Casimir inequalities for a spin-1 Heisenberg strip with three sites, one square and six pentagons per cell

Each cell n ∈ ℤ has spins aₙ, bₙ and cₙ of length 1 (ħ = 1), and

H = Σₙ [2 (aₙ·bₙ + bₙ·cₙ₊₁ + cₙ·aₙ₊₂) + 3 (aₙ·bₙ₊₁ + bₙ·aₙ₊₁ + cₙ·cₙ₊₁)].

Bound the ground-state energy per cell, e, in exact rationals by adding angular momenta.

Bounds are rounded outwards (lower ones down, upper ones up). The gap and percentages come from the printed bounds.

Averaged over n, let x = ⟨aₙ·bₙ⟩, y = ⟨aₙ·bₙ₊₁⟩, z = ⟨bₙ·aₙ₊₁⟩, u = ⟨bₙ·cₙ₊₁ + cₙ·aₙ₊₂⟩/2 and v = ⟨cₙ·cₙ₊₁⟩, so that e = 2x + 3y + 3z + 4u + 3v. A block here is two groups of spins, with one coupling inside each and one between them. The pairs in a group of total length A add up to [A(A + 1) − Σs(s + 1)]/2, and groups of lengths A ≥ B have a scalar product in [−B(A + 1), AB]. A block's lowest level, averaged over its images under the lattice's symmetries, is a linear inequality on the means, and a linear program combines these.

Single bonds give x ≥ −2, y ≥ −2, z ≥ −2, u ≥ −2 and v ≥ −2, so e ≥ −4 − 6 − 6 − 8 − 6 = −30.

Blocks of three spins:
- b₁·(a₁ + c₂) ≥ −1×(2 + 1), so x + u ≥ −3 (the last optimum had −4).
- b₂·(a₁ + a₃) ≥ −1×(2 + 1), so y + z ≥ −3 (was −4).
- b₂·(a₁ + c₃) ≥ −1×(2 + 1), so y + u ≥ −3 (was −4).
- b₁·(a₂ + c₂) ≥ −1×(2 + 1), so z + u ≥ −3 (was −4).
- c₂·(c₁ + c₃) ≥ −1×(2 + 1), so v ≥ −3/2 (was −2).
Then e = 2(x + u) + 2(y + z) + (y + u) + (z + u) + 3v ≥ −6 − 6 − 3 − 3 − 9/2 = −45/2 = −22.5. An optimal point is x = −3/2, y = −3/2, z = −3/2, u = −3/2, v = −3/2.

Blocks of four spins:
- b₂·(a₁ + a₂ + a₃) ≥ −1×(3 + 1), so x + y + z ≥ −4 (was −9/2).
- b₂·(a₁ + a₃ + c₃) ≥ −1×(3 + 1), so y + z + u ≥ −4 (was −9/2).
- c₂·(b₁ + c₁ + c₃) ≥ −1×(3 + 1), so u + 2v ≥ −4 (was −9/2).
- c₂·(b₁ + c₁ + a₄) ≥ −1×(3 + 1), so 2u + v ≥ −4 (was −9/2).
Then e = 2(x + y + z) + (y + z + u) + (u + 2v) + (2u + v) ≥ −8 − 4 − 4 − 4 = −20. An optimal point is x = −4/3, y = −4/3, z = −4/3, u = −4/3, v = −4/3.

Blocks of five spins:
- b₂·(a₁ + a₂ + a₃ + c₃) ≥ −1×(4 + 1), so x + y + z + u ≥ −5 (was −16/3).
Then e = (1/2)(x + y + z) + (3/2)(x + y + z + u) + (y + z + u) + (3/2)(u + 2v) ≥ −2 − 15/2 − 4 − 6 = −39/2 = −19.5. An optimal point is x = −1, y = −2, z = −1, u = −1, v = −3/2. Such blocks of six gain nothing in x, y, z, u and v alone.

Bring in the uncoupled p = ⟨aₙ·cₙ + cₙ·bₙ₊₁⟩/2, q = ⟨aₙ·aₙ₊₁ + bₙ·bₙ₊₁⟩/2 and r = ⟨aₙ·aₙ₊₂ + bₙ·bₙ₊₂⟩/2, which must cancel in the end:
- With a₁ + a₂ + a₃ of length 0, 1, 2 or 3, 3 b₂·(a₁ + a₂ + a₃) + a₁·a₂ + a₁·a₃ + a₂·a₃ is at least 0 − 3 = −3, −6 − 2 = −8, −9 + 0 = −9 or −12 + 3 = −9, so 3x + 3y + 3z + 2q + r ≥ −9.
- With a₁ + c₁ + a₃ of length 0, 1, 2 or 3, 2 b₂·(a₁ + c₁ + a₃) + a₁·c₁ + a₁·a₃ + c₁·a₃ is at least 0 − 3 = −3, −4 − 2 = −6, −6 + 0 = −6 or −8 + 3 = −5, so 2y + 2z + u + 3p + r ≥ −6.
- c₂·(b₁ + c₁ + c₃ + a₄) ≥ −1×(4 + 1), so u + v ≥ −5/2.
- With b₁ + c₁ + c₂ of length 0, 1, 2 or 3, −b₂·(b₁ + c₁ + c₂) + b₁·c₁ + b₁·c₂ + c₁·c₂ is at least 0 − 3 = −3, −1 − 2 = −3, −2 + 0 = −2 or −3 + 3 = 0, so u + v − p − q ≥ −3.
- With c₁ + a₃ of length 0, 1 or 2, −a₁·(c₁ + a₃) + c₁·a₃ is at least 0 − 2 = −2, −1 − 1 = −2 or −2 + 1 = −1, so u − p − r ≥ −2.
- a₁·a₃ ≤ 1×1, so r ≤ 1.
Then e = (1/5)(x + y + z + u) + (3/5)(3x + 3y + 3z + 2q + r) + (1/2)(2y + 2z + u + 3p + r) + (9/5)(u + v) + (6/5)(u + v − p − q) + (3/10)(u − p − r) − (4/5)r ≥ −1 − 27/5 − 3 − 9/2 − 18/5 − 3/5 − 4/5 = −189/10 = −18.9. An optimal point is x = −6/5, y = −8/5, z = −1, u = −6/5, v = −13/10, p = −1/5, q = 7/10, r = 1.

All two-group blocks of up to six among nine consecutive spins (ordered a₁, b₁, c₁, a₂, …), with 16 unknowns, give e ≥ −16.9389 from 16 inequalities, a separate certificate that is not printed. The uncoupled p, q and r were picked with hindsight, by trying subsets of the means in this program's certificate.

From above, take products of blocks in which two groups at full length are coupled to their least total spin. The projection theorem gives the moments, and a bond between blocks has their product. Periods of 1, 2 and 3 cells were searched.
- Single spins, repeated every two cells: point a₁, a₂, c₂ up and b₁, c₁, b₂ down. Then x = −1, y = −1, z = −1, u = (−2×1 + 2×1)/4 = 0 and v = −1, so e ≤ −11.
- Pairs: nothing lower was found.
- Up to four spins: nothing lower was found.

Numerically, locally translation-invariant density matrices on 7 spins certify e ≥ −17.159 (0.8 s for the best cluster tried), and a matrix-product state of bond dimension 32 certifies e ≤ −14.537 (2 s). The gap between the rational bounds −16.9389 (from all two-group blocks) and −11 is 5.94, about 41% of |e| ≈ 14.537.

The matrix-product state has x = −1.1221, y = −1.2437, z = −1.2325, u = −0.1993, v = −1.3560, p = −0.0357, q = 0.8457 and r = 0.7735 (uncertified). Its excess over −189/10, which includes its own error, is the sum of each inequality's slack times its multiplier:

inequality | slack | multiplier | product
x + y + z + u ≥ −5 | 1.2024 | 1/5 | 0.2405
3x + 3y + 3z + 2q + r ≥ −9 | 0.6700 | 3/5 | 0.4020
2y + 2z + u + 3p + r ≥ −6 | 1.5147 | 1/2 | 0.7574
u + v ≥ −5/2 | 0.9447 | 9/5 | 1.7005
u + v − p − q ≥ −3 | 0.6347 | 6/5 | 0.7616
u − p − r ≥ −2 | 1.0629 | 3/10 | 0.3189
r ≤ 1 | 0.2265 | 4/5 | 0.1812

These products, from the rounded means, add up to 4.3621.

With coupling J on the y, z and v bonds, e = 2x + Jy + Jz + 4u + Jv. Keep to coupled pairs. Other blocks then matter too:
- c₂·(b₁ + a₄) ≥ −1×(2 + 1), so u ≥ −3/2.

J | optimal x, y, z, u, v | e ≥
0 to 2 | −3/2, −1, −1, −3/2, −1 | −9 − 3J
2 to 8 | −1, −2, −1, −1, −3/2 | −6 − (9/2)J